Three different atoms in a one-dimensional trap

Atoms A, B and C of masses 4, 3 and 6 move on a continuous line, each in a harmonic trap with ħ = ω = 1. Pairs repel by gδ(x − x′), with g(AB) = 3, g(AC) = 5 and g(BC) = 1. E is the lowest level of odd parity of the internal motion, without the centre of mass's ½.

Bounds are rounded outwards (lower ones down, upper ones up). Gaps come from the printed numbers.

In mass-scaled coordinates this is a plane oscillator, where a pair of reduced mass μ makes a δ line of strength γ = g√μ: 3√(12/7) = 3.9279 for AB, 5√(12/5) = 7.7460 for AC and 1√2 = 1.4142 for BC. Each ordering fills a wedge of angle φ, with cos²φ = (12/7) × (12/5)/4² = 9/35 (59.53°) for BAC, cos²φ = (12/7) × 2/3² = 8/21 (51.89°) for ABC and cos²φ = (12/5) × 2/6² = 2/15 (68.58°) for ACB. Free levels are 2, 2, 4, 4, 4, 4, 6, 6, …, and hard cores on all three pairs give 1 + 180°/68.58° in ACB, so 2 ≤ E ≤ 3.625.

In the free states with (1, 0) and (0, 1) quanta along and across AB, √π V = 3.9279 × [[1, 0], [0, 0]] + 7.7460 × [[9/35, 0.4371], [0.4371, 26/35]] + 1.4142 × [[8/21, −0.4856], [−0.4856, 13/21]] ≈ [[6.458, 2.699], [2.699, 6.630]], with eigenvalues 3.844 and 9.244, so first order estimates 2 + 3.844/√π = 4.169, beyond even the hard-core value.

Weinstein weakens each line by letting it act on only n Hermite modes. With G their free resolvent, each negative eigenvalue of 1/γ + G(ε) is a level lifted above ε. Take ε = 2.95 and the mode x exp(−x²/2), which leaves 1.45 for the motion across. On one line G = Γ(−0.475)/2Γ(0.025) = −0.0451. Between lines whose directions differ by θ, √π G = Σⱼ C(2j, j) 4⁻ʲ cos²ʲ⁻¹θ (cos²θ − 2j sin²θ)/(2j + 2 − ε):
AB and AC, θ = 59.53°: √(9/35) × [−1/0.95 − (43/70)/1.05 − (513/1960)/3.05 − (243/2800)/5.05 − 0.0264/7.05 + …], so the whole series gives G = −0.4994
AB and BC, θ = 51.89°: √(8/21) × [−1/0.95 − (3/7)/1.05 − (44/147)/3.05 − (200/1323)/5.05 − (640/9261)/7.05 + …], so G = −0.5585
AC and BC, θ = 180° − 68.58°: −√(2/15) × [−1/0.95 − (4/5)/1.05 − (1/6)/3.05 − (19/675)/5.05 − (119/27000)/7.05 + …], so G = 0.3864.
On AB, AC and BC, 1/γ + G = [[0.2546 − 0.0451, −0.4994, −0.5585], [−0.4994, 0.1291 − 0.0451, 0.3864], [−0.5585, 0.3864, 0.7071 − 0.0451]], with eigenvalues −0.367, −0.0094 and 1.33. Of two free levels under 2.95, none can stay, so E ≥ 2.95. At 3.01, [[0.263, −0.492, −0.546], [−0.492, 0.138, 0.383], [−0.546, 0.383, 0.716]] lifts one of two, too few.

Rayleigh–Ritz with polynomials in each wedge's polar coordinates gives upper bounds. Gaps are relative to the shift from 2, about 0.983.
n | trial functions | lower | upper | gap | time
1 | 6 | 2.95 | 3.25 | 31% | 60 ms
2 | 18 | 2.9805 | 2.9857 | 0.53% | 70 ms
4 | 60 | 2.98247 | 2.98278 | 0.032% | 0.12 s
8 | 126 | 2.982716 | 2.982766 | 0.0051% | 0.15 s
16 | 270 | 2.9827557 | 2.9827647 | 0.00092% | 0.25 s
32 | 432 | 2.9827628 | 2.9827646 | 0.00018% | 0.62 s
So 2.9827628 ≤ E ≤ 2.9827646. Eight modes give 2.355 without AB (whose trial ⟨V⟩ is 0.048), 2.212 without AC (whose trial ⟨V⟩ is 0.049) and 2.374 without BC (whose trial ⟨V⟩ is 0.354).

The same methods enclose the other low levels of this symmetry.
level | free | bounds (lower at n = 8) | all cores hard
second | 2 | [3.539739, 3.539828] | 1 + 180°/59.53° ≈ 4.024 in BAC
third | 4 | [4.072843, 4.072845] | 1 + 180°/51.89° ≈ 4.469 in ABC
fourth | 4 | [4.90588, 4.90605] | 3 + 180°/68.58° ≈ 5.625 in ACB
fifth | 4 | [5.45919, 5.45959] | 3 + 180°/59.53° ≈ 6.024 in BAC
sixth | 4 | [5.584300, 5.584304] | 1 + 360°/68.58° ≈ 6.249 in ACB

Scaling all couplings:
g(AB), g(AC), g(BC) | lower at n = 16 | upper
0.3, 0.5, 0.1 | 2.1923039 | 2.1923041
1.5, 2.5, 0.5 | 2.6716097 | 2.6716140
6, 10, 2 | 3.263765 | 3.263777
30, 50, 10 | 3.554972 | 3.554985